Temple and Schur bounds for V₄ as a centred triangle

Sites 1, 3, 4 are V⁴⁺ (s = 1/2); site 2 is V³⁺ (s = 1). H = Σ J Sᵢ·Sⱼ over 6 bonds (model values, cm⁻¹):
J = 200 on 1–3, 1–4
J = 100 on 3–4
J = 50 on 2–4
J = 20 on 1–2, 2–3
Bound E(S), the lowest energy of total spin S, and find the ground state's spin.

Bounds are rounded outwards (lower ones down, upper ones up), and the terms of Schur's sum are rounded up. Errors and differences come from the printed numbers.

With S(…) summing spins, H is H₀ = 100 S₃·S₄ + 200 S₁·S(3,4) + 20 S(1,3,4)·S₂ plus V = 30 S₂·S₄. If S(3,4) and S(1,3,4) have spins a and b, H₀ has Kambe's levels ε = −50 a(a+1) + 90 b(b+1) + 10 S(S+1) − 170. Also 30 S₂·S₄ ≥ −30×(1/2)×(1 + 1) = −30.

By Weyl, a sector's nth level is at least its nth ε − 30; ρ is this bound for n = 2. Its first Kambe state has ⟨H⟩ = η ≥ E, where each bond of V adds J × projection factors × the dot product of the groups it joins. V's squared elements w to other states follow from 6j symbols, and only nonzero ones are listed. Temple gives E ≥ η − Σw/(ρ − η) if η < ρ. The Schur complement gives E ≥ L if L < ρ and Σ w/(ε − 30 − L) ≤ η − L.

S = 1/2, 3 multiplets: (a, b) = (1, 1/2) at ε = −195, (0, 1/2) at −95, (1, 3/2) at 75.
  η = −195 + 30×(2/3)×(−1) = −215, and ρ = −125.
  To (0, 1/2) at −95: w = 30²×1/3 = 300
  To (1, 3/2) at 75: w = 30²×1/18 = 50
  Temple: E ≥ −215 − 350/90 ≥ −218.89.
  Schur: L = −218.41 works, as 300/93.41 + 50/263.41 ≤ 3.212 + 0.19 = 3.402 ≤ 3.41.

S = 3/2, 3 multiplets: (a, b) = (1, 1/2) at ε = −165, (0, 1/2) at −65, (1, 3/2) at 105.
  η = −165 + 30×(2/3)×(1/2) = −155, and ρ = −95.
  To (0, 1/2) at −65: w = 30²×1/12 = 75
  To (1, 3/2) at 105: w = 30²×5/36 = 125
  Temple: E ≥ −155 − 200/60 ≥ −158.34.
  Schur: L = −156.76 works, as 75/61.76 + 125/231.76 ≤ 1.215 + 0.54 = 1.755 ≤ 1.76.

Diagonalization certifies −217.5550 ≤ E(1/2) ≤ −217.5549. Errors from that upper end, relative to η − E ≈ −215 + 217.5549 = 2.5549, with Schur and Ritz keeping the lowest Kambe states exactly:
  Weyl: ≥ −225 (291%)
  Temple: ≥ −218.89 (52%)
  1 state: ≥ −218.41 (33%), ≤ −215 (100%)
  2 states: ≥ −217.5570 (0.082%), ≤ −217.44 (4.5%)
Second-order perturbation theory, −215 − 300/100 − 50/270 ≈ −218.19, is too low by 25% of η − E.

For other spins Weyl gives E(5/2) ≥ 125 from (1, 3/2). So S = 1/2 is lowest, by between −156.76 + 217.5549 = 60.7949 and −155 + 217.555 = 62.555 cm⁻¹.